Lower bounds from smaller clusters, for charges (+3, +1, −1, −3) of masses (1, 1, 1, 1) in a plane

Four point charges move in a continuous plane, with H = Σ pᵢ²/2mᵢ + Σᵢ<ⱼ qᵢqⱼ/rᵢⱼ and ħ = 1. Particles 1 to 4 have charges +3, +1, −1, −3 and masses 1, 1, 1, 1. E is the bottom of the spectrum, at zero total momentum. Labels such as 13 name groups of particles. Bound E by splitting H.

Bounds are rounded outwards (lower ones down, upper ones up). Gaps, and percentages of them, come from the printed numbers.

If H is split into pieces, E is at least the sum of their ground energies. An attraction −g/r with kinetic energy νk²/2, where the momentum k is conjugate to the separation, has the ground energy −2g²/ν. An isolated pair has ν = 1/mᵢ + 1/mⱼ:
attracting pairs | g | ν | energy alone
13, 24 | 3 | 2 | −9
14 | 9 | 2 | −81
23 | 1 | 2 | −1

Drop the repulsions (12, 34) and divide each particle's kinetic energy equally among its attractions. Rounded down, the pairs get ν₁₃ = ν₁₄ = ν₂₃ = ν₂₄ = 1, so E ≥ −2[2 × 9/1 + 81/1 + 1/1] = −200.00. Better, particle 1 gives all to 14; 2 gives 0.14 to 23 and 0.86 to 24; 3 gives 0.86 to 13 and 0.14 to 23; 4 gives all to 14. Then ν₁₃ = ν₂₄ = 0.86; ν₁₄ = 2; ν₂₃ = 0.28, and E ≥ −2[2 × 9/0.86 + 81/2 + 1/0.28] ≥ −130.01.

At zero total momentum p₁ can be eliminated, and any combination Σcₙpₙ with cⱼ − cᵢ = 1 (and c₁ = 0) is conjugate to the separation of i and j. A semidefinite program picks
k₁₃ = 0.29p₂ + p₃ + 0.1p₄, ν₁₃ = 1.404
k₁₄ = 0.55p₂ + 0.45p₃ + p₄, ν₁₄ = 1.966
k₂₃ = −0.51p₂ + 0.49p₃ − 0.01p₄, ν₂₃ = 0.561
k₂₄ = −0.9p₂ − 0.19p₃ + 0.1p₄, ν₂₄ = 1.404
To three decimals, Σνk² is 1.996p₂² + 1.987p₃² + 1.994p₄² + 1.987p₂·p₃ + 1.997p₂·p₄ + 1.991p₃·p₄, and twice the kinetic energy is 2p₂² + 2p₃² + 2p₄² + 2p₂·p₃ + 2p₂·p₄ + 2p₃·p₄. Unrounded, the latter minus the former is positive semidefinite. So E ≥ −2[2 × 9/1.404 + 81/1.966 + 1/0.561] ≥ −111.61.

A triple can also keep part of a repulsion. Each takes a positive part of the kinetic form, which fixes its three ν (rounded here, with their shares of the isolated values; the rest of each is spent in triples that lack that pair). Its energy is at least inf (hφ)/φ for its Hamiltonian h and any φ > 0 (Barta). Here log φ is a polynomial of 255 terms in compactified distances, and Bernstein expansions verify the infimum. With optimized shares:
234 (and likewise 123): potential −0.5/r₂₃ − 0.03/r₂₄ + 0.03/r₃₄, with ν₂₃ = 0.8991 (45%), ν₂₄ = 0.2338 (12%), ν₃₄ = 0.2183 (11%). Its pair 23 alone would have −0.556, and the triple is above −0.562.
134 (and likewise 124): potential −2.97/r₁₃ − 4.5/r₁₄ + 2.97/r₃₄, with ν₁₃ = 1.2064 (60%), ν₁₄ = 1.0000 (50%), ν₃₄ = 0.7689 (38%). Its pair 14 alone would have −40.50, and the triple is above −40.703.
So E ≥ −2 × 0.562 − 2 × 40.703 ≥ −82.53.

From above, 200 correlated Gaussians give E ≤ −82.00, in ball arithmetic. Relative to that energy:
pieces | E ≥ | gap | seconds
pairs, equal shares | −200.00 | 144% | –
pairs, tuned shares | −130.01 | 59% | –
pairs, mixed momenta | −111.61 | 36% | 0.03
triples | −82.53 | 0.65% | 57
Thus −82.53 ≤ E ≤ −82.00, from the row for triples. Triples close 98% of the gap that pairs leave.

The rest is uncertified. The triples' own trial energies add up to −82.13, so up to about 75% of their gap comes from bounding them, and the rest from the splitting. With the repulsions dropped, the best triples would give about −110. In the Gaussian state the repulsion is 1.60 (12, 34), or 5.4% of the pairs' gap of 29.61. Each triple's mean in that state exceeds its bound. The last column is the loss, relative to |E|, of the best splitting without that triple and its copies.
triple | mean | excess, over all copies | loss without it
234 (×2) | −0.549 | 0.026 | under 0.5%
134 (×2) | −40.452 | 0.502 | 28%

The relaxations' optimal ⟨1/r⟩, beside the Gaussian state's:
pairs | coupling | pairs' optimum | triples' optimum | Gaussians
12, 34 | +3 | dropped | 1.3 | 0.266
13, 24 | −3 | 8.55 | 1.5 | 0.271
14 | −9 | 18.3 | 18 | 18.0
23 | −1 | 7.13 | 2.2 | 2.00